Sturm sequences for six atoms in a Kerr cavity with five excitations

A boson a and a spin 3 have H = Ua†²a² + δa†a + g(a†S⁻ + aS⁺), with a†a + Sᶻ = 2. Enclose the two lowest levels E₀ and E₁ for
  (a) U = 3, δ = 8, g = 1
  (b) U = −1, δ = 2, g = 1
  (c) U = 1, δ = −1, g = 2
  (d) U = 1, δ = −6, g = 1

Bounds are rounded outwards (lower ones down, upper ones up), and square roots are rounded up. Percentages come from the rounded numbers as printed, and are rounded up.

(a) In the states with k photons, for k = 0 to 5, H is tridiagonal, and the squared element from k to k + 1 is cₖ = g²(k + 1)(5 − k)(k + 2). The diagonal is d = (0, 8, 22, 42, 68, 100), and c = (10, 24, 36, 40, 30). With √c ≤ (3.2, 4.9, 6, 6.4, 5.5), Gershgorin gives E₀ ≥ −3.2. Gaussian elimination writes H − E as a sum of squares, weighted by the pivots q₀ = d₀ − E and qₖ₊₁ = dₖ₊₁ − E − cₖ/qₖ. By Sylvester's law of inertia, as many are negative as there are levels below E. They are exact fractions, shown rounded:
E | pivots (rounded) | levels below E
−1.3 | 1.30, 1.61, 8.37, 39.00, 68.27, 100.86 | 0
−1.2 | 1.20, 0.87, −4.49, 51.21, 68.42, 100.76 | 1
7.5 | −7.50, 1.83, 1.41, 8.95, 56.03, 91.96 | 1
7.6 | −7.60, 1.72, 0.41, −52.92, 61.16, 91.91 | 2
So −1.3 < E₀ < −1.2 and 7.5 < E₁ < 7.6. E₁ − E₀ is 8.8 to within 1.2%.

(b) The diagonal is d = (0, 2, 2, 0, −4, −10), and c = (10, 24, 36, 40, 30). With √c ≤ (3.2, 4.9, 6, 6.4, 5.5), Gershgorin gives E₀ ≥ −15.9.
E | pivots (rounded) | levels below E
−14.4 | 14.40, 15.71, 14.87, 11.98, 7.06, 0.15 | 0
−14.3 | 14.30, 15.60, 14.76, 11.86, 6.93, −0.03 | 1
−7.7 | 7.70, 8.40, 6.84, 2.44, −12.70, 0.06 | 1
−7.6 | 7.60, 8.28, 6.70, 2.23, −14.34, −0.31 | 2
So −14.4 < E₀ < −14.3 and −7.7 < E₁ < −7.6. E₁ − E₀ is 6.7 to within 1.5%.

(c) The diagonal is d = (0, −1, 0, 3, 8, 15), and c = (40, 96, 144, 160, 120). With √c ≤ (6.4, 9.8, 12, 12.7, 11), Gershgorin gives E₀ ≥ −21.8.
E | pivots (rounded) | levels below E
−17.6 | 17.60, 14.33, 10.90, 7.39, 3.94, 2.18 | 0
−17.5 | 17.50, 14.21, 10.75, 7.10, 2.96, −7.98 | 1
−8.1 | 8.10, 2.16, −36.31, 15.07, 5.48, 1.20 | 1
−8 | 8.00, 2.00, −40.00, 14.60, 5.04, −0.80 | 2
So −17.6 < E₀ < −17.5 and −8.1 < E₁ < −8. E₁ − E₀ is 9.5 to within 1.1%.

(d) The diagonal is d = (0, −6, −10, −12, −12, −10), and c = (10, 24, 36, 40, 30). With √c ≤ (3.2, 4.9, 6, 6.4, 5.5), Gershgorin gives E₀ ≥ −24.4.
E | pivots (rounded) | levels below E
−21.5 | 21.50, 15.03, 9.90, 5.86, 2.68, 0.31 | 0
−21.4 | 21.40, 14.93, 9.79, 5.72, 2.41, −1.04 | 1
−15.1 | 15.10, 8.44, 2.26, −12.86, 6.21, 0.27 | 1
−15 | 15.00, 8.33, 2.12, −13.98, 5.86, −0.12 | 2
So −21.5 < E₀ < −21.4 and −15.1 < E₁ < −15. E₁ − E₀ is 6.4 to within 1.6%.